Raising a lower bound a few operators at a time: H₅⁻ on a cubic lattice with spacing 0.85 Å, with one electron added

H₅⁻, on the sites (0,0,0), (0,1,0), (0,1,1), (1,0,0), (1,1,1) of a cubic lattice with spacing 0.85 Å. We keep all 6 electrons, in 5 localized RHF/6-31G orbitals. Filled in the mean field: 1 = σ(H1–H2–H3), 2 = σ(H1–H4), 3 = σ(H3–H5). Empty: 4 = σ*(H2–H1–H4), 5 = σ*(H2–H3–H5).

Let a_p and b_p remove an up and a down electron from orbital p, and E_pq = a_p†a_q + b_p†b_q. Then H = Σ h_pq E_pq + ½ Σ (pq|rs) (E_pq E_rs − δ_qr E_ps) is defined by these rounded integrals, with h_pq = h_qp and (pq|rs) = (qp|rs) = (rs|pq). Any others are set to zero. That can drop small repulsion integrals, apart from their mean field, which we add to h. With that and the rounding, this H is only a model of the active space. Energies are in millihartree.
h11 = −2493, h22 = −2123, h33 = −2123, h44 = −1609, h55 = −1609, h12 = −290, h13 = −290, h14 = −4, h15 = −4, h23 = −23, h24 = 15, h25 = −12, h34 = −12, h35 = 15, h45 = −99
(11|11) = 602, (11|22) = 400, (11|33) = 400, (11|44) = 506, (11|55) = 506, (22|22) = 540, (22|33) = 357, (22|44) = 494, (22|55) = 383, (33|33) = 540, (33|44) = 383, (33|55) = 494, (44|44) = 569, (44|55) = 428, (55|55) = 569
(12|12) = 42, (13|13) = 42, (14|14) = 89, (15|15) = 89, (23|23) = 28, (24|24) = 92, (25|25) = 43, (34|34) = 43, (35|35) = 92, (45|45) = 47
(11|12) = 25, (11|13) = 25, (11|14) = 40, (11|15) = 40, (11|23) = −33, (11|24) = −55, (11|25) = 23, (11|34) = 23, (11|35) = −55, (11|45) = 58, (22|12) = 57, (22|14) = −36, (22|23) = 13, (22|24) = 46, (22|25) = −60, (22|34) = 39, (22|45) = −32, (33|13) = 57, (33|15) = −36, (33|23) = 13, (33|25) = 39, (33|34) = −60, (33|35) = 46, (33|45) = −32, (44|12) = 69, (44|13) = −13, (44|14) = −34, (44|15) = 43, (44|23) = −14, (44|24) = −31, (44|25) = −31, (44|34) = 46, (44|45) = 10, (55|12) = −13, (55|13) = 69, (55|14) = 43, (55|15) = −34, (55|23) = −14, (55|25) = 46, (55|34) = −31, (55|35) = −31, (55|45) = 10
(12|13) = −23, (12|14) = −36, (12|15) = 19, (12|24) = −18, (12|25) = −19, (12|34) = 22, (13|14) = 19, (13|15) = −36, (13|25) = 22, (13|34) = −19, (13|35) = −18, (14|15) = 34, (14|24) = 28, (14|25) = 11, (14|34) = −24, (14|45) = 30, (15|25) = −24, (15|34) = 11, (15|35) = 28, (15|45) = 30, (23|24) = 32, (23|25) = −12, (23|34) = −12, (23|35) = 32, (23|45) = −15, (24|25) = −28, (24|34) = −11, (24|35) = 12, (24|45) = −29, (25|34) = −18, (25|35) = −11, (25|45) = 11, (34|35) = −28, (34|45) = 11, (35|45) = −29

Here we add one electron, and keep the same orbitals and geometry.

E₀ is the lowest energy of this finite-basis H for N↑ = 4 up and N↓ = 3 down electrons. Write u_p = a_p†a_p and d_p = b_p†b_p for the occupations. ⟨H⟩ is linear in the moments, the expectation values of normal-ordered products, which make up the reduced density matrices (RDMs). As H is real, we can take the state to be real, so that a product and its adjoint have the same moment. Minimizing ⟨H⟩ over all values of the moments that meet a chosen set of necessary conditions is a semidefinite program, and gives a lower bound (the variational 2-RDM method, or bootstrap).

The N-representability conditions that we impose are:
- Sum rules: ⟨(N↑ − 4)X⟩ = ⟨(N↓ − 3)X⟩ = 0, where X is 1, a_p†a_q or b_p†b_q.
- Box bounds: a product of occupations has a moment between 0 and 1, and any other moment is within ±0.5.
- ⟨A†A⟩ ≥ 0 for each single operator A that is a product of one or two creators or annihilators.
- The square O†O has ⟨O†O⟩ ≥ 0 for every real combination O of the operators in a chosen basis, so that their moment matrix ⟨A†B⟩ is positive semidefinite. It has a block for each way of changing N↑ and N↓: a†a (with b†b and 1), a†b, b†a, aa, ba, bb, a†a†, a†b†, b†b†, a, b, a† and b†. Complete blocks give the P (pair), Q (hole pair) and G (particle–hole) conditions.

This H is small enough to diagonalize, so we do that first. To make a trial state, we take the main kets of the exact lowest state, and optimize and round their amplitudes. This trial state, which we don't normalize, gives an upper bound. In its kets, pq creates the singlet pair a_p†b_q† + a_q†b_p†, pp creates a_p†b_p†, and a lone p creates a_p†.
ψ = 500|11 22 33 4⟩ + 500|11 22 33 5⟩ + 46|22 33 45 1⟩ − 41|11 22 55 3⟩ − 41|11 33 44 2⟩ − 33|11 22 55 4⟩ − 33|11 33 44 5⟩ + 27|11 22 44 3⟩ + 27|11 33 55 2⟩ − 22|11 22 44 5⟩ − 22|11 33 55 4⟩ − 19|11 22 45 3⟩ − 19|11 33 45 2⟩ − 17|22 33 44 5⟩ − 17|22 33 55 4⟩ − 12|12 33 55 4⟩ − 12|13 22 44 5⟩ + 7|11 24 55 3⟩ + 7|11 35 44 2⟩ + 7|22 33 44 1⟩ + 7|22 33 55 1⟩ + 4|11 22 35 4⟩ + 4|11 24 33 5⟩ + 3|11 25 44 3⟩ + 3|11 34 55 2⟩ + 3|11 44 55 2⟩ + 3|11 44 55 3⟩ − 2|14 22 55 3⟩ − 2|15 33 44 2⟩
Its energy is U ≈ −6580.106, and its correlation energy, counted from the determinant of its most occupied natural orbitals, is 24. The orbitals hold 1.99, 1.99, 1.99, 0.52 and 0.52 electrons, each rounded separately. By the gap we mean U minus the lower bound, and by a gain or loss a rise or fall of the lower bound. We also solve with complete blocks beforehand, and use that bound and E₀ to judge our progress and decide when to stop.

We start with the operators that come nearest to annihilating ψ, those whose ⟨A†A⟩ in ψ is under 0.3 times its average over all states with this number and spin:
Block a†a: all but the constant, u1, u2, u3, a4†a1, a4†a2, a4†a3, u4, a4†a5, a5†a1, a5†a2, a5†a3, a5†a4, u5, d1, d2, d3, b4†b1, b4†b2, b4†b3, b5†b1, b5†b2 and b5†b3
Block a†b: all but a4†b1, a4†b2, a4†b3, a5†b1, a5†b2 and a5†b3
Block b†a: all but b4†a1, b4†a2, b4†a3, b4†a4, b4†a5, b5†a1, b5†a2, b5†a3, b5†a4 and b5†a5
Block aa: a5a4
Block ba: b4a1, b5a1, b4a2, b5a2, b4a3, b5a3, b4a4, b5a4, b4a5, b5a5
Block bb: all but b2b1, b3b1 and b3b2
Block a†b†: all but a4†b4†, a4†b5†, a5†b4† and a5†b5†
Block b†b†: all but b4†b5†
Block b: b4, b5
Block a†: a1†, a2†, a3†
Block b†: b1†, b2†, b3†
The bound is then −8342.

At each step we look for single operators or small groups that would rule out the current minimizer, and shortlist them, mainly by cheap estimates that use ψ. We try each candidate by solving again, and keep the one that raises the bound most per operator. Those that we show or work through are picked afterwards: the winner, and a sample that favours large gains and violations. Choices are made before rounding, and ties or very near ties are broken arbitrarily. Gains, losses and computed bounds follow from the rounded gaps, so a very small gain or loss shows as zero. Moments, matrix entries, weights and other diagnostics are each rounded from unrounded values, so they can disagree in the last digits, or show as zero when small. Numbers are computed in floating point unless they are called proved. Proved bounds are rounded outwards, and the windows between them come from the printed numbers, as do percentages. By the minimizer we mean the optimal moments, taken near their analytic centre if they aren't unique.

The dual solution is a certificate: it writes ⟨H⟩ as the bound plus nonnegative terms, such as weighted squares. A term's slack is its value in ψ, so the slacks add up to the gap and show where the bound, or ψ, falls short. In a tight certificate, an operator's square can therefore have a large weight only if the operator nearly annihilates ψ. A certificate's split into squares isn't unique, so squares that we quote in different places can come from different splits. In tables, O combines the new operators, and perhaps some already in the basis, so that its square has a negative average at the minimizer.

Step 1. The gap is 1762. We try 32 candidates, and show 9.
Slack in each block or other part of the certificate, leaving out any that rounds to zero: box bounds 1737, single operators 9, a†a 4, a†b 2, b†a 1, ba 1, bb 1, a†b† 6, b†b† 1.
Terms with most slack, taking at most one from each block: 184(0.5 + ⟨a2†b2†b4a4⟩) has 86; 184(0.5 + ⟨a3†b3†b5a5⟩) has 86; 178(0.5 + ⟨a1†b1†b4a4⟩) has 86.
The off-diagonal moments that lower the minimizer's energy most, relative to ψ, are ⟨a2†b2†b4a4⟩ = −0.5 (−0.03 in ψ; coefficient 184 in ⟨H⟩, counting every term with this moment), ⟨a3†b3†b5a5⟩ = −0.5 (−0.03 in ψ; coefficient 184 in ⟨H⟩) and ⟨a1†b1†b4a4⟩ = −0.5 (−0.02 in ψ; coefficient 178 in ⟨H⟩).
add | O | ⟨O†O⟩ | in ψ | gain
a4†a3 | a4†a3 + 0.8 a1†a5 − 0.8 a2†a5 − 0.8 b1†b4 | −1.9 | 0.48 | 195
a5†a3 | a5†a3 + 0.8 a2†a4 + 0.8 b2†b4 + 0.8 b3†b5 | −1.9 | 0.45 | 213
a4†b3 | a4†b3 + 0.8 a1†b4 − 0.8 a2†b5 + 0.8 a5†b5 | −1.9 | 0.43 | 238
a5†b1 | a5†b1 − 0.8 a2†b4 − 0.8 a3†b5 + 0.8 a5†b5 | −1.9 | 0.43 | 333
a5†b3 | a5†b3 − 0.8 a1†b4 + 0.8 a3†b4 + 0.8 a4†b5 | −1.9 | 0.39 | 289
b4†a1, b5†a1, b5†a2 | b1†a5 + b2†a4 − 0.5 b4†a1 − 0.5 b5†a1 + 0.5 b5†a2 | −2.3 | 0.70 | 452
b4†a4 | b1†a4 − b1†a5 + b4†a4 | −1.5 | 0.43 | 171
a4†b4† | a4†b4† + 0.8 a2†b2† + 0.8 a5†b1† + 0.8 a5†b3† | −1.9 | 0.39 | 500
a5†b5† | a5†b5† + 0.8 a3†b3† + 0.8 a4†b1† + 0.8 a4†b2† | −1.9 | 0.39 | 500
We keep a4†b4†, which puts a pair into σ*(H2–H1–H4).

Step 2. The gap is 1262. We try 29 candidates, and show 8.
Slack by part: box bounds 1234, single operators 10, a†a 4, a†b 6, a†b† 7, b†b† 1.
Terms with most slack: 184(0.5 + ⟨a3†b3†b5a5⟩) has 86; 178(0.5 + ⟨a1†b1†b5a5⟩) has 86; 94(0.5 + ⟨u4b3†b4⟩) has 45.
(a) The minimizer has ⟨a2†b3†b5a5⟩ = 0.5 (0.01 in ψ; coefficient −22 in ⟨H⟩), ⟨a2†b1†b5a5⟩ = 0.5 (0.01 in ψ; coefficient −48 in ⟨H⟩), ⟨u5d3⟩ = 0.99 (0.50 in ψ), ⟨u2⟩ = 1.00, ⟨u5⟩ = 1.00, ⟨u2d5⟩ = 0.00, ⟨u5d1⟩ = 0.99 and ⟨u5b1†b3⟩ = 0.01. For O = b1†a5 + b3†a5 + 0.7 b5†a2,
⟨O†O⟩ = [⟨u5⟩ − ⟨u5d1⟩] + [⟨u5⟩ − ⟨u5d3⟩] + 0.49[⟨u2⟩ − ⟨u2d5⟩] − 2⟨u5b1†b3⟩ − 1.4⟨a2†b1†b5a5⟩ − 1.4⟨a2†b3†b5a5⟩ = 0.01 + 0.01 + 0.49 − 0.02 − 0.70 − 0.70 = −0.91, against 0.46 in ψ.
Adding b5†a2 would constrain ⟨a2†b2†b5a5⟩, ⟨a2†b2†b5a4⟩, ⟨a2†b1†b5a5⟩, ⟨a2†b3†b5a4⟩ and ⟨a2†b3†b5a5⟩, whose box-bound terms have slack 41 + 27 + 23 + 12 + 11 = 114. It gains 111.
(b) The minimizer has ⟨u5⟩ = 1.00 (0.50 in ψ) and ⟨a1†b1†b5a5⟩ = −0.5 (−0.02 in ψ; coefficient 178 in ⟨H⟩). For A = a5†b5†, B = a1†b1† and C = a5†b2†,
⟨A†A⟩ = 1 − ⟨u5⟩ − ⟨d5⟩ + ⟨u5d5⟩ = 0.00
⟨A†B⟩ = ⟨a1†b1†b5a5⟩ = −0.5, ⟨B†B⟩ = 1 − ⟨u1⟩ − ⟨d1⟩ + ⟨u1d1⟩ = 0.00
⟨A†C⟩ = −⟨b2†b5⟩ + ⟨u5b2†b5⟩ = −0.50, ⟨B†C⟩ = ⟨a1†b1†b2a5⟩ = 0.00, ⟨C†C⟩ = 1 − ⟨u5⟩ − ⟨d2⟩ + ⟨u5d2⟩ = 0.00
So O = A + 0.7B + 0.7C has ⟨O†O⟩ = −1.4, against 0.44 in ψ.
Adding a5†b5† would constrain ⟨a3†b3†b5a5⟩, ⟨a1†b1†b5a5⟩, ⟨u5b2†b5⟩, ⟨a2†b2†b5a5⟩ and 11 more, whose box-bound terms have slack 86 + 86 + 45 + 41 + 253 = 511. It gains 520.
Gains from other candidates: a5†a1 → 216; b5†b2 → 190; a5†b1 → 349; b4†a4 → 181; b5†a3 → 167; a5†b4† → 354.
We keep a5†b5†, which puts a pair into σ*(H2–H3–H5).

Step 3. The gap is 742. We try 29 candidates, and show 12.
(a) The minimizer has ⟨b1†b5⟩ = 0.47 (−0.05 in ψ; coefficient −8 in ⟨H⟩) and ⟨b3†b5⟩ = 0.50 (0.06 in ψ; coefficient 30 in ⟨H⟩). For A = a4†b1†, B = a4†b3† and C = a4†b5†,
⟨A†A⟩ = 1 − ⟨u4⟩ − ⟨d1⟩ + ⟨u4d1⟩ = 0.00
⟨A†B⟩ = −⟨b1†b3⟩ + ⟨u4b1†b3⟩ = 0.00, ⟨B†B⟩ = 1 − ⟨u4⟩ − ⟨d3⟩ + ⟨u4d3⟩ = 0.00
⟨A†C⟩ = −⟨b1†b5⟩ + ⟨u4b1†b5⟩ = −0.50, ⟨B†C⟩ = −⟨b3†b5⟩ + ⟨u4b3†b5⟩ = −0.50, ⟨C†C⟩ = 1 − ⟨u4⟩ − ⟨d5⟩ + ⟨u4d5⟩ = 0.49
So O = A + B + C has ⟨O†O⟩ = −1.5, against 0.43 in ψ.
Adding a4†b5† would constrain ⟨a1†b1†b5a4⟩, ⟨a4†b5†b3a5⟩, ⟨a4†b5†b1a5⟩, ⟨a2†b2†b5a4⟩ and 6 more, whose box-bound terms have slack 35 + 28 + 27 + 27 + 89 = 206. It gains 317.
(b) The minimizer has ⟨a2†b3†b4a5⟩ = 0.5 (0.00 in ψ; coefficient −36 in ⟨H⟩), ⟨a2†b2†b4a5⟩ = 0.5 (0.03 in ψ; coefficient −56 in ⟨H⟩), ⟨u2⟩ = 1.00, ⟨d4⟩ = 0.01, ⟨u2u5⟩ = 0.50, ⟨d2d4⟩ = 0.01, ⟨d3d4⟩ = 0.01 and ⟨d4b2†b3⟩ = 0.00. For O = a5†a2 − b2†b4 − b3†b4,
⟨O†O⟩ = [⟨u2⟩ − ⟨u2u5⟩] + [⟨d4⟩ − ⟨d2d4⟩] + [⟨d4⟩ − ⟨d3d4⟩] − 2⟨a2†b2†b4a5⟩ − 2⟨a2†b3†b4a5⟩ − 2⟨d4b2†b3⟩ = 0.50 + 0.00 + 0.00 − 1.00 − 1.00 + 0.00 = −1.50, against 0.44 in ψ.
Adding a5†a2 would constrain ⟨a2†a3†a5a4⟩, ⟨a2†b2†b4a5⟩, ⟨a2†b3†b4a5⟩, ⟨a1†a2†a5a4⟩ and ⟨a2†b1†b4a5⟩, whose box-bound terms have slack 30 + 26 + 18 + 11 + 11 = 96. It gains 92.
(c) The minimizer has ⟨a2†a3†a5a4⟩ = −0.5 (0.00 in ψ; coefficient 60 in ⟨H⟩), ⟨u5⟩ = 0.51, ⟨u2u4⟩ = 0.50 and ⟨u3u5⟩ = 0.50. For O = a3†a5 + 0.6 a4†a2,
⟨O†O⟩ = [⟨u5⟩ − ⟨u3u5⟩] + 0.36[⟨u2⟩ − ⟨u2u4⟩] + 1.2⟨a2†a3†a5a4⟩ = 0.01 + 0.18 − 0.60 = −0.41, against 0.18 in ψ.
Adding a4†a2 would constrain ⟨a2†a3†a5a4⟩, ⟨a2†b2†b5a4⟩, ⟨a2†b3†b5a4⟩ and ⟨a1†a2†a5a4⟩, whose box-bound terms have slack 30 + 27 + 12 + 11 = 80. It gains 76.
Gains from other candidates: a5†a1 → 62; b4†b3 → 199; a4†b1 → 103; a4†b2 → 106; a5†b2 → 93; b4†a4 and b5†a5 → 346; b5†a5 → 169; b2a5 and b3a5 → 103; a5†b4† → 317.
We keep a4†b5†, which puts a pair into σ*(H2–H1–H4) and σ*(H2–H3–H5). The operator a4†b5† + a5†b5† puts an electron into the combination of orbitals φ4 + φ5 (where φ_p is orbital p), which already holds 0.99 up electrons. So its square averages to only 0.0077 in ψ, against 0.49 for a4†b5† alone. The new certificate has a4†b5† in the square of a4†b5† + 0.92 a5†b5† − 0.48 a4†b2† + 0.35 a1†b1† + …, with weight 97, and its cross terms with a4†b5† supply all of the coefficient 68 of ⟨a1†b1†b5a4⟩ in ⟨H⟩.

Step 4. The gap is 425. We try 29 candidates, and show 9.
Slack by part: box bounds 417, a†a 2, a†b 1, a†b† 5.
Terms with most slack: 94(0.5 + ⟨u4b3†b4⟩) has 45; 68(0.5 + ⟨a1†b1†b4a5⟩) has 35; 66(0.5 − ⟨u4b1†b4⟩) has 33.
Off the diagonal, the energy is lowered most by ⟨u1b2†b4⟩ = 0.50 (0.06 in ψ; coefficient −110 in ⟨H⟩), ⟨u4b3†b4⟩ = −0.5 (−0.03 in ψ; coefficient 92 in ⟨H⟩), ⟨u2b1†b4⟩ = 0.47 (−0.05 in ψ; coefficient −72 in ⟨H⟩) and ⟨u2b3†b4⟩ = −0.47 (−0.01 in ψ; coefficient 78 in ⟨H⟩).
The minimizer has ⟨u4b1†b4⟩ = 0.5 (−0.01 in ψ; coefficient −68 in ⟨H⟩), ⟨u4b2†b4⟩ = 0.5 (0.04 in ψ; coefficient −62 in ⟨H⟩), ⟨u4⟩ = 0.47, ⟨u4d1⟩ = 0.47, ⟨u4d2⟩ = 0.47, ⟨u4d4⟩ = 0.01 and ⟨u4b1†b2⟩ = 0.00. For O = b1†a4 + b2†a4 + b4†a4,
⟨O†O⟩ = [⟨u4⟩ − ⟨u4d1⟩] + [⟨u4⟩ − ⟨u4d2⟩] + [⟨u4⟩ − ⟨u4d4⟩] − 2⟨u4b1†b2⟩ − 2⟨u4b1†b4⟩ − 2⟨u4b2†b4⟩ = 0.00 + 0.00 + 0.46 + 0.00 − 1.00 − 1.00 = −1.54, against 0.44 in ψ.
Adding b4†a4 would constrain ⟨u4b3†b4⟩, ⟨u4b1†b4⟩, ⟨a4†b2†b4a5⟩, ⟨a4†b1†b4a5⟩ and 2 more, whose box-bound terms have slack 45 + 33 + 28 + 27 + 38 = 171. It gains 167.
Other candidates:
add | O | ⟨O†O⟩ | in ψ | gain
u4 | u4 − b1†b4 − b2†b4 | −1.5 | 0.45 | 101
a5†a3 | a1†a4 − a2†a4 − a5†a3 | −1.5 | 0.50 | 76
b4†b1 | a1†a5 + a2†a5 + 0.7 b4†b1 | −0.92 | 0.51 | 146
a5†b1 | a2†b4 − a5†b1 + a5†b4 | −1.5 | 0.51 | 104
a5†b2 | a3†b4 − a5†b2 + a5†b4 | −1.5 | 0.41 | 94
a1†a2†, a2†a3†, a4†a5† | a4†a5† + 0.7 a1†a2† + 0.7 a2†a3† | −1.4 | 0 | 41
a2†a3†, a4†a5† | a2†a3† + a4†a5† | −1.0 | 0 | 30
a5†b4† | a5†b4† + 0.8 a1†b1† + 0.8 a5†b2† − 0.8 a5†b3† | −1.9 | 0.42 | 317
We keep a5†b4†, which puts a pair into σ*(H2–H1–H4) and σ*(H2–H3–H5). The operator a5†b4† + a4†b4† puts an electron into the combination of orbitals φ5 + φ4, which already holds 0.99 up electrons. So its square averages to only 0.0077 in ψ, against 0.49 for a5†b4† alone. The new certificate has a5†b4† in the square of a5†b4† + 0.92 a4†b5† − 0.83 a5†b3† + 0.79 a4†b4† + 0.6 a1†b1† + …, with weight 57, and its cross terms with a5†b4† supply all of the coefficient 68 of ⟨a1†b1†b4a5⟩ in ⟨H⟩.

Step 5. The gap is 108.4. We try 30 candidates, and show 9.
Slack by part: box bounds 103, a†a 1, a†b 1, a†b† 3.
Terms with most slack: 60(0.5 + ⟨a2†a3†a5a4⟩) has 30; 60(0.5 + ⟨b2†b3†b5b4⟩) has 30.
(a) The minimizer has ⟨a1†a2†a5a4⟩ = −0.5 (0.00 in ψ; coefficient 22 in ⟨H⟩), ⟨u2⟩ = 1.00, ⟨u5⟩ = 0.51, ⟨u1u5⟩ = 0.50 and ⟨u2u4⟩ = 0.50. For O = a1†a5 − 0.6 a4†a2,
⟨O†O⟩ = [⟨u5⟩ − ⟨u1u5⟩] + 0.36[⟨u2⟩ − ⟨u2u4⟩] + 1.2⟨a1†a2†a5a4⟩ = 0.01 + 0.18 − 0.60 = −0.41, against 0.18 in ψ.
Adding a4†a2 would constrain ⟨a2†a3†a5a4⟩ and ⟨a1†a2†a5a4⟩, whose box-bound terms have slack 30 + 11 = 41. It gains 39.4.
(b) The minimizer has ⟨u1u2⟩ = 0.99 and ⟨u4u5⟩ = 0.01. For O = a5a4 + 0.4 a2a1,
⟨O†O⟩ = ⟨u4u5⟩ + 0.16⟨u1u2⟩ + 0.8⟨a1†a2†a5a4⟩ = 0.01 + 0.16 − 0.40 = −0.23, against 0.17 in ψ.
Adding a2a1 would constrain ⟨a1†a2†a5a4⟩, whose box-bound term has slack 11. It gains 8.7.
(c) The minimizer has ⟨b1†b2†b5b4⟩ = −0.5 (0.00 in ψ; coefficient 22 in ⟨H⟩) and ⟨b1†b3†b5b4⟩ = 0.5 (0.00 in ψ; coefficient −22 in ⟨H⟩). For A = b1†b2†, B = b1†b3† and C = b4†b5†,
⟨A†A⟩ = 1 − ⟨d1⟩ − ⟨d2⟩ + ⟨d1d2⟩ = 0.00
⟨A†B⟩ = −⟨b2†b3⟩ + ⟨d1b2†b3⟩ = 0.00, ⟨B†B⟩ = 1 − ⟨d1⟩ − ⟨d3⟩ + ⟨d1d3⟩ = 0.00
⟨A†C⟩ = ⟨b1†b2†b5b4⟩ = −0.5, ⟨B†C⟩ = ⟨b1†b3†b5b4⟩ = 0.5, ⟨C†C⟩ = 1 − ⟨d4⟩ − ⟨d5⟩ + ⟨d4d5⟩ = 0.96
So O = A − B + 0.7C has ⟨O†O⟩ = −0.93, against 0.47 in ψ.
Adding b4†b5† would constrain ⟨b2†b3†b5b4⟩, ⟨b1†b2†b5b4⟩ and ⟨b1†b3†b5b4⟩, whose box-bound terms have slack 30 + 11 + 11 = 52. It gains 49.4.
Gains from other candidates: a5†a2 → 39.1; a5†a3 → 39.4; b5†b2 → 37.7; a3a2 → 23.4; b3b2 → 26.2; a1†a3† and a4†a5† → 11.0.
We keep b4†b5†, which puts a pair into σ*(H2–H1–H4) and σ*(H2–H3–H5). The new certificate has b4†b5† in the square of b2†b3† + 0.44 b2†b5† − 0.44 b3†b4† + 0.17 b4†b5† + …, with weight 173, and its cross terms with b4†b5† supply all of the coefficient 60 of ⟨b2†b3†b5b4⟩ in ⟨H⟩.

Step 6. The gap is 59.0. We try 30 candidates, and show 8.
Terms with most slack: 60(0.5 + ⟨a2†a3†a5a4⟩) has 30; 22(0.5 + ⟨a1†a2†a5a4⟩) has 11.
Off the diagonal, the energy is lowered most by ⟨a2†a3†a5a4⟩ = −0.5 (0.00 in ψ; coefficient 60 in ⟨H⟩), ⟨a1†a2†a5a4⟩ = −0.5 (0.00 in ψ; coefficient 22 in ⟨H⟩) and ⟨a1†a3†a5a4⟩ = 0.5 (0.00 in ψ; coefficient −22 in ⟨H⟩).
add | O | ⟨O†O⟩ | in ψ | gain
a4†a2 | a1†a5 − 0.6 a4†a2 | −0.42 | 0.18 | 39.6
a4†a3 | a1†a5 + 0.6 a4†a3 | −0.42 | 0.18 | 39.9
a5†a1 | a2†a4 − 0.6 a5†a1 | −0.42 | 0.18 | 21.5
a5†a2 | a1†a4 + 0.6 a5†a2 | −0.42 | 0.18 | 39.9
a5†a3 | a1†a4 − 0.6 a5†a3 | −0.42 | 0.18 | 39.6
a3a2 | a5a4 + 0.4 a3a2 | −0.23 | 0.17 | 23.0
a1†a3†, a2†a3†, a4†a5† | a4†a5† − 0.7 a1†a3† + 0.7 a2†a3† | −1.4 | 0 | 41.0
a2†a3†, a4†a5† | a2†a3† + a4†a5† | −1.0 | 0 | 29.9
We keep a4†a3, which moves an electron from σ(H3–H5) to σ*(H2–H1–H4).

Step 7. The gap is 19.14. We try 30 candidates, and show 8.
Slack by part: box bounds 11.0, a†a 3.6, a†b 0.6, a†b† 2.6, b†b† 1.3.
Terms with most slack: 22(0.5 + ⟨a1†a2†a5a4⟩) has 11.0.
(a) The minimizer has ⟨a1†a2†a5a4⟩ = −0.5 (0.00 in ψ; coefficient 22 in ⟨H⟩), ⟨u1⟩ = 1.00, ⟨u2⟩ = 0.99, ⟨u4⟩ = 0.50, ⟨u5⟩ = 0.51, ⟨u1u2⟩ = 0.99 and ⟨u4u5⟩ = 0.01. For O = a1†a2† + a4†a5†,
⟨O†O⟩ = [1 − ⟨u1⟩ − ⟨u2⟩ + ⟨u1u2⟩] + [1 − ⟨u4⟩ − ⟨u5⟩ + ⟨u4u5⟩] + 2⟨a1†a2†a5a4⟩ = 0.00 + 0.00 − 1.00 = −1.00, against 0 in ψ.
Adding a1†a2† and a4†a5† would constrain ⟨a1†a2†a5a4⟩, whose box-bound term has slack 11.0. They gain 11.00.
(b) The minimizer has ⟨u1u4⟩ = 0.50, ⟨u1u5⟩ = 0.51, ⟨u2u4⟩ = 0.50 and ⟨u1a4†a5⟩ = 0.49. For O = a2†a4 − 0.8 a5†a1 − 0.4 a4†a1,
⟨O†O⟩ = [⟨u4⟩ − ⟨u2u4⟩] + 0.64[⟨u1⟩ − ⟨u1u5⟩] + 0.16[⟨u1⟩ − ⟨u1u4⟩] + 1.6⟨a1†a2†a5a4⟩ − 0.64⟨u1a4†a5⟩ = 0.00 + 0.31 + 0.08 − 0.80 − 0.31 = −0.72, against 0.088 in ψ.
Adding a4†a1 and a5†a1 would constrain ⟨a1†a2†a5a4⟩, whose box-bound term has slack 11.0. They gain 11.54, and separately they gain 11.24 and 10.86.
(c) For O = a2†a4 − 0.6 a5†a1,
⟨O†O⟩ = [⟨u4⟩ − ⟨u2u4⟩] + 0.36[⟨u1⟩ − ⟨u1u5⟩] + 1.2⟨a1†a2†a5a4⟩ = 0.00 + 0.18 − 0.60 = −0.42, against 0.18 in ψ.
Adding a5†a1 would constrain ⟨a1†a2†a5a4⟩, whose box-bound term has slack 11.0. It gains 10.86.
Gains from other candidates: a4†a1 → 11.24; a4†a2 → 11.25; a5†a2 → 11.35; a5†b2 and a5†b3 → 1.79; a2a1 → 8.52.
We keep a5†a2, which moves an electron from σ(H1–H4) to σ*(H2–H3–H5).

If a square averages to −v at the minimizer, forcing it up to zero should raise the bound by about kv²/2, where k is its stiffness. A new operator often gains more than that, since it allows other squares too. One extra solve gives the stiffness of every square: 1/k = gᵀ(∇²Φ)⁻¹g, where g is the gradient of that average with respect to the independent moments, and Φ = −μ Σ log det is the interior-point solver's barrier, summed over the blocks and scalar inequalities, at the central path's point with μ = gap/200. These estimates can be a poor guide, so we leave them out at steps where box bounds account for much of the gap, and out of a step's table, or its set of worked examples, if that has an estimate far above the gap.

Step 8. The gap is 7.79. We try 30 candidates, and show 9.
Terms with most slack: the square of a2†a5 − a3†a4 + 0.67 b2†b5 − 0.67 b3†b4 + … with weight 83 has 1.6; the square of a4†b2† + a5†b3† + 0.87 a2†b2† + 0.87 a3†b3† + … with weight 61 has 1.0.
(a) The minimizer has ⟨a2†a3†a5a4⟩ = −0.019 (0.000 in ψ; coefficient 60 in ⟨H⟩), ⟨u2⟩ = 0.996, ⟨u4⟩ = 0.506, ⟨u2u4⟩ = 0.502, ⟨u2u5⟩ = 0.502, ⟨u3u4⟩ = 0.502 and ⟨u2a4†a5⟩ = 0.485. For O = a3†a4 − 0.6 a4†a2 − 0.6 a5†a2,
⟨O†O⟩ = [⟨u4⟩ − ⟨u3u4⟩] + 0.36[⟨u2⟩ − ⟨u2u4⟩] + 0.36[⟨u2⟩ − ⟨u2u5⟩] + 1.2⟨a2†a3†a5a4⟩ − 0.72⟨u2a4†a5⟩ = 0.0040 + 0.1778 + 0.1778 − 0.0228 − 0.3492 = −0.0124, against 0.0090 in ψ.
Adding a4†a2 would give the enlarged matrix the lowest eigenvalue −0.018, whose eigenvector's square has stiffness 3000, which suggests a gain of 0.49. It gains 0.65.
(b) The minimizer has ⟨b4†b5⟩ = 0.004 (−0.002 in ψ; coefficient −198 in ⟨H⟩). For A = b1†b5, B = b1†b4, C = b2†b4 and D = u4,
⟨A†A⟩ = ⟨d5⟩ − ⟨d1d5⟩ = 0.0078
⟨A†B⟩ = ⟨b4†b5⟩ − ⟨d1b4†b5⟩ = 0.0049, ⟨B†B⟩ = ⟨d4⟩ − ⟨d1d4⟩ = 0.0078
⟨A†C⟩ = −⟨b1†b4†b5b2⟩ = −0.0031, ⟨B†C⟩ = −⟨d4b1†b2⟩ = −0.0055, ⟨C†C⟩ = ⟨d4⟩ − ⟨d2d4⟩ = 0.012
⟨A†D⟩ = ⟨u4b1†b5⟩ = −0.0497, ⟨B†D⟩ = ⟨u4b1†b4⟩ = 0.002, ⟨C†D⟩ = ⟨u4b2†b4⟩ = 0.040, ⟨D†D⟩ = ⟨u4⟩ = 0.51
So O = A − 0.8B − 0.5C + 0.14D has ⟨O†O⟩ = −0.0033, against 0.0037 in ψ.
Adding u4 would give eigenvalue −0.0067 and stiffness 31000, so we expect 0.70. It gains 1.24.
Gains from other candidates: a4†a1 → 0.44; a5†a3 → 0.65; u5 → 1.24; a4†b2 → 0.74; a4†b2 and a4†b3 → 1.66; b2a4 and b3a5 → 0.32; a2†a3† and a4†a5† → 0.66.
We keep u4, which counts the up electrons in σ*(H2–H1–H4).

Step 9. The gap is 6.55. We try 30 candidates, and show 9.
Slack by part: a†a 3.3, a†b 0.5, a†b† 2.1, b†b† 0.7.
Off the diagonal, the energy is lowered most by ⟨b2†b3†b5b4⟩ = −0.04 (−0.01 in ψ; coefficient 60 in ⟨H⟩), ⟨u5b2†b5⟩ = −0.039 (−0.026 in ψ; coefficient 92 in ⟨H⟩) and ⟨a2†a3†a5a4⟩ = −0.020 (0.000 in ψ; coefficient 60 in ⟨H⟩).
add | lowest eigenvector of the enlarged matrix | eigenvalue −v | eigenvector's square in ψ | k | kv²/2 | gain
u1 | 0.5 b2†b5 + 0.5 b1†b4 − 0.4 b1†b5 + 0.1 u1 + … | −0.0061 | 0.0030 | 34000 | 0.63 | 1.23
u2 | 0.5 b2†b5 + 0.5 b1†b4 − 0.4 b1†b5 + 0.1 u2 + … | −0.0059 | 0.0030 | 35000 | 0.61 | 1.19
a4†a2 | 0.5 a4†a2 + 0.5 a5†a2 + 0.4 a3†a5 − 0.4 a1†a5 + … | −0.021 | 0.0044 | 2700 | 0.60 | 0.70
a5†a3 | 0.5 a5†a3 + 0.5 a4†a3 + 0.5 a2†a4 − 0.4 a2†a5 + … | −0.018 | 0.0044 | 3000 | 0.49 | 0.66
u5 | 0.5 b2†b5 + 0.5 b1†b4 − 0.4 b1†b5 + 0.1 u5 + … | −0.0070 | 0.0032 | 31000 | 0.76 | 1.45
d1 | 0.5 b2†b5 + 0.5 b1†b4 − 0.4 b1†b5 + 0.1 d1 + … | −0.0062 | 0.0030 | 35000 | 0.67 | 1.31
b5†b1 | 0.4 a1†a4 + 0.4 a2†a5 − 0.3 b3†b4 − 0.05 b5†b1 + … | −0.0010 | 0.0026 | 250000 | 0.13 | 0.27
b3a4, b2a5 | 0.7 b4a4 − 0.7 b5a5 + 0.1 b4a2 + 0.1 b5a1 + … | −0.0047 | 0.0057 | 16000 | 0.18 | 0.18
a2†a3†, a4†a5† | 0.7 a2†a3† + 0.7 a4†a5† | −0.020 | 0 | 4200 | 0.84 | 0.67
We keep u5, which counts the up electrons in σ*(H2–H3–H5).

Step 10. The gap is 5.10. We try 30 candidates, and show 7.
add | eigenvector | −v | in ψ | k | kv²/2 | gain
a4†a1 | 0.6 b1†b4 − 0.5 b1†b5 − 0.4 b3†b4 + 0.09 a4†a1 + … | −0.0035 | 0.0014 | 110000 | 0.67 | 1.03
a5†a1 | 0.6 b1†b5 − 0.5 b1†b4 − 0.4 b2†b5 + 0.09 a5†a1 + … | −0.0035 | 0.0014 | 110000 | 0.67 | 1.03
a5†a3 | 0.5 a5†a3 + 0.5 a4†a3 + 0.5 a2†a4 − 0.4 a2†a5 + … | −0.019 | 0.0046 | 2700 | 0.49 | 0.58
b5†b2 | 0.5 b3†b4 + 0.4 a2†a4 + 0.3 a1†a5 − 0.08 b5†b2 + … | −0.0037 | 0.0025 | 76000 | 0.52 | 0.85
a5†b2, a5†b3 | 0.6 a5†b4 + 0.6 a4†b5 − 0.3 a2†b4 − 0.3 a3†b5 + … | −0.012 | 0.0003 | 11000 | 0.79 | 0.93
b2a4, b3a4 | 0.7 b4a4 − 0.7 b5a5 + 0.1 b3a4 − 0.1 b4a1 + … | −0.0030 | 0.0050 | 16000 | 0.07 | 0.08
a1†a3†, a2†a3†, a4†a5† | 0.7 a4†a5† + 0.6 a2†a3† − 0.4 a1†a3† | −0.024 | 0 | 2500 | 0.72 | 0.69
We keep a4†a1, which moves an electron from σ(H1–H2–H3) to σ*(H2–H1–H4).

Step 11. The gap is 4.07. We try 30 candidates, and show 8.
Slack by part: a†a 2.16, a†b 0.39, a†b† 1.09, b†b† 0.43.
Off the diagonal, the energy is lowered most by ⟨b2†b3†b5b4⟩ = −0.040 (−0.008 in ψ; coefficient 60 in ⟨H⟩), ⟨a2†a3†a5a4⟩ = −0.017 (0.000 in ψ; coefficient 60 in ⟨H⟩), ⟨a2†b2†b4a4⟩ = −0.037 (−0.032 in ψ; coefficient 184 in ⟨H⟩) and ⟨u5b2†b5⟩ = −0.035 (−0.026 in ψ; coefficient 92 in ⟨H⟩).
add | eigenvector | −v | in ψ | k | kv²/2 | gain
u3 | 0.4 a1†a5 − 0.4 a2†a4 + 0.3 u4 − 0.3 u3 + … | −0.0034 | 0.0012 | 31000 | 0.18 | 0.23
a4†a2 | 0.5 a3†a5 − 0.5 a3†a4 + 0.5 a4†a2 + 0.5 a5†a2 + … | −0.014 | 0.0044 | 3500 | 0.34 | 0.41
a5†a4 | 0.4 a1†a4 + 0.4 u5 − 0.4 a5†a4 − 0.4 d4 + … | −0.0037 | 0.0041 | 46000 | 0.31 | 0.72
d2 | 0.4 a1†a4 − 0.4 a3†a5 + 0.3 u5 − 0.3 d2 + … | −0.0022 | 0.0010 | 79000 | 0.19 | 0.27
b4†b3 | 0.5 b2†b5 + 0.4 a3†a5 + 0.3 a1†a4 − 0.08 b4†b3 + … | −0.0033 | 0.0018 | 90000 | 0.49 | 0.72
b5†b2 | 0.5 b3†b4 + 0.4 a2†a4 + 0.3 a2†a3 − 0.08 b5†b2 + … | −0.0034 | 0.0018 | 93000 | 0.54 | 0.81
a5†b2, a5†b3 | 0.6 a5†b4 + 0.6 a4†b5 − 0.3 a3†b5 − 0.3 a2†b4 + … | −0.012 | 0.0003 | 12000 | 0.86 | 1.08
a2†a3†, a4†a5† | 0.7 a2†a3† + 0.7 a4†a5† | −0.017 | 0 | 3500 | 0.51 | 0.50
We keep b5†b2, which moves an electron from σ(H1–H4) to σ*(H2–H3–H5).

Step 12. The gap is 3.26. We try 29 candidates, and show 9.
Terms with most slack: the square of b3†b4 − 0.7 b1†b4 + 0.66 b1†b5 − 0.64 b2†b5 + … with weight 161 has 0.6; the square of a4†b5† + 0.97 a1†b1† + 0.96 a5†b5† + 0.87 a5†b4† + … with weight 43 has 0.6.
add | eigenvector | −v | in ψ | k | kv²/2 | gain
u1 | 0.4 a2†a1 + 0.3 a3†a5 − 0.3 u5 + 0.3 u1 + … | −0.0016 | 0.0012 | 39000 | 0.05 | 0.10
a4†a5 | 0.4 u4 − 0.4 a4†a5 − 0.4 d5 + 0.3 a1†a5 + … | −0.0042 | 0.0036 | 46000 | 0.41 | 0.69
a5†a3 | 0.5 a2†a4 + 0.5 a5†a3 + 0.5 a4†a3 − 0.5 a2†a5 + … | −0.014 | 0.0037 | 3300 | 0.32 | 0.44
a5†a4 | 0.4 u5 − 0.4 a5†a4 − 0.3 d4 + 0.2 a1†a4 + … | −0.0036 | 0.0038 | 46000 | 0.30 | 0.60
d3 | 0.4 a1†a5 − 0.3 a2†a4 + 0.3 u5 − 0.3 d3 + … | −0.0013 | 0.00089 | 76000 | 0.06 | 0.13
b5†b3 | 0.6 a3†a4 − 0.4 a3†a5 − 0.2 a2†a4 − 0.07 b5†b3 + … | −0.0027 | 0.0012 | 110000 | 0.40 | 0.42
a5†b2, a5†b3 | 0.6 a4†b5 + 0.6 a5†b4 − 0.3 a3†b5 − 0.2 a2†b4 + … | −0.011 | 0.0003 | 12000 | 0.73 | 0.98
b2a4, b3a4 | 0.7 b5a5 − 0.7 b4a4 − 0.1 b3a4 + 0.1 b4a5 + … | −0.0040 | 0.0044 | 17000 | 0.14 | 0.14
a2†a3†, a4†a5† | 0.7 a2†a3† + 0.7 a4†a5† | −0.017 | 0 | 3400 | 0.49 | 0.46
We keep a4†a5, which moves an electron from σ*(H2–H3–H5) to σ*(H2–H1–H4). The operator a4†a5 − u4 takes an electron from the combination of orbitals φ5 − φ4, which holds only 0.016 up electrons. So its square averages to only 0.024 in ψ, against 0.50 for a4†a5 alone. The new certificate has a4†a5 in the square of b2†b3 − 0.96 u4 − 0.95 b3†b4 + 0.87 a4†a5 + …, with weight 43, and its cross terms with a4†a5 supply −72 of the coefficient −198 of ⟨a4†a5⟩ in ⟨H⟩.

Steps 13 to 18, showing only what we keep:
step | gap | add | O | ⟨O†O⟩ | in ψ | gain
13 | 2.570 | b5†b3 | a3†a4 − 0.9 a3†a5 − 0.8 a3†a2 − 0.07 b5†b3 − 0.03 a5†a2 | −0.0014 | 0.0052 | 0.450
14 | 2.120 | a4†a2 | a3†a4 − a3†a5 − 0.9 a4†a2 − 0.9 a5†a2 | −0.029 | 0.019 | 0.428
15 | 1.692 | b4†b1, b4†b3 | (no short one found with round coefficients and a sizeable violation) | – | – | 0.688
16 | 1.004 | a5†a4, b5†b1 | (no short one found with round coefficients and a sizeable violation) | – | – | 0.471
17 | 0.533 | b4†b2 | a2†a5 − 0.5 a2†a1 + 0.5 b1†b2 − 0.4 a2†a4 − 0.07 b4†b2 − 0.02 b5†b1 | −0.00051 | 0.00072 | 0.157
18 | 0.376 | a4†b1 | a2†b4 − a3†b5 − 0.7 a4†b4 + 0.7 a5†b5 − 0.13 a4†b1 | −0.0015 | 0.00029 | 0.095

With 20 operators added, the bound is −6580.387 and the gap is 0.281. We stop here, because little is left to gain in this way.

To judge what completing one block would gain, we can add up kv²/2 over the negative eigenvectors that it would have at the last minimizer:
block | lowest eigenvalue | Σ kv²/2 | gain
a†a | −0.00084 | 0.093 | 0.131
a†b | −0.0011 | 0.080 | 0.128
b†a | 0 | 0 | 0.000
aa | 0.0067 | 0 | 0.000
ba | −0.00025 | 0.010 | 0.012
bb | 0.0003 | 0 | 0.000
a†a† | −0.0012 | 0.048 | 0.095
Completing every block, which gives all of P, Q and G, would leave a gap of 0.070. Adding the T1 and T2 conditions as well, ⟨O†O + OO†⟩ ≥ 0 for every cubic O, would leave 0.035.

To see which of the first 17 choices still matter, we take each out of the final basis in turn:
operators | gain when added | loss if removed now
a4†b4† | 500 | 3.48
a5†b5† | 520 | 15.29
a4†b5† | 317 | 2.295
a5†b4† | 317 | 3.00
b4†b5† | 49.4 | 0.011
a4†a3 | 39.9 | 0.226
a5†a2 | 11.35 | 0.172
u4 | 1.24 | 0.289
u5 | 1.45 | 0.279
a4†a1 | 1.03 | 0.189
b5†b2 | 0.81 | 0.408
a4†a5 | 0.69 | 0.171
b5†b3 | 0.450 | 0.217
a4†a2 | 0.428 | 0.273
b4†b1, b4†b3 | 0.688 | 0.530
a5†a4, b5†b1 | 0.471 | 0.419
b4†b2 | 0.157 | 0.196

A cheaper search takes the candidate with the highest score per operator at each step, without trying the others. Let −v be the lowest eigenvalue that the candidate's block would have at the minimizer, and s the average in ψ of that eigenvector's square. From the same start, each score picks up to 13 operators, and stops sooner if it finds no candidate that fits. These are its picks, and the gap after each:
By the violation v: a4†b4† → 1262; a5†b5† → 742; a4†b5† → 425; a5†b4† → 108.4; b4†b5† → 59.0; a4†a2 → 19.39; a5†a3 → 8.01; a4†a3 → 7.20; a5†a2 → 6.96; a4†b3 → 6.24; a4†b2 → 5.28; a4†b1 → 3.37; u5 → 2.720.
By the relative violation v/(v + s): a4†b4† → 1262; a5†b4† → 908; a5†b5† → 425; a4†b5† → 108.4; u2 → 108.1; a5†a3 → 68.7; a4†a3 → 67.1; a5†a4 → 66.5; d2 → 66.1; a5†a2 → 54.9; a5†a1 → 54.6; b4†b5† → 4.25; b5†b3 → 3.54.
By their product v²/(v + s): a4†b4† → 1262; a5†b4† → 908; a5†b5† → 425; a4†b5† → 108.4; a4†a2 → 69.0; b4†b5† → 19.39; a1†a3† and a4†a5† → 8.39; a2†a3† → 7.16; a1†a2† → 6.85; a4†b3 and a5†b2 → 5.19; a5†b1 → 3.55.
The search above left 2.120 after 13 operators.

The sum-of-squares certificate for the conditions that we chose, rounded to rational numbers and verified in exact arithmetic, proves E₀ ≥ −6580.388. These are some of its main squares:
weight | operator | slack
942 | a2†b2† + 0.21 a2†b1† + 0.16 a1†b2† + 0.14 a4†b2† + … | 0.003
931 | a3†b3† + 0.22 a3†b1† + 0.17 a1†b3† + 0.14 a5†b3† + … | 0.003
633 | a1†b1† + 0.25 a1†b2† + 0.23 a1†b3† + 0.11 a5†b5† + … | 0.011
233 | a1†a5 − 0.72 a1†a4 + 0.42 b3†b4 − 0.32 b3†b5 + … | 0.039
174 | a3†a4 − 0.77 a3†a5 − 0.36 b2†b4 + 0.27 b3†b5 + … | 0.032
68 | a1†a4 − 0.75 a2†a4 + 0.65 a1†a2 − 0.64 b2†b4 + … | 0.029
Since a2†b2† puts an electron into the nearly full σ(H1–H4), it nearly annihilates ψ, and its square averages to only 0.0031 there.

With the trial state, we have proved −6580.388 ≤ E₀ ≤ −6580.106, a window of 0.282, or 1.2% of ψ's correlation energy. Our earlier diagonalization gave E₀ ≈ −6580.141, so the lower bound is off by 0.247 and the upper by 0.035.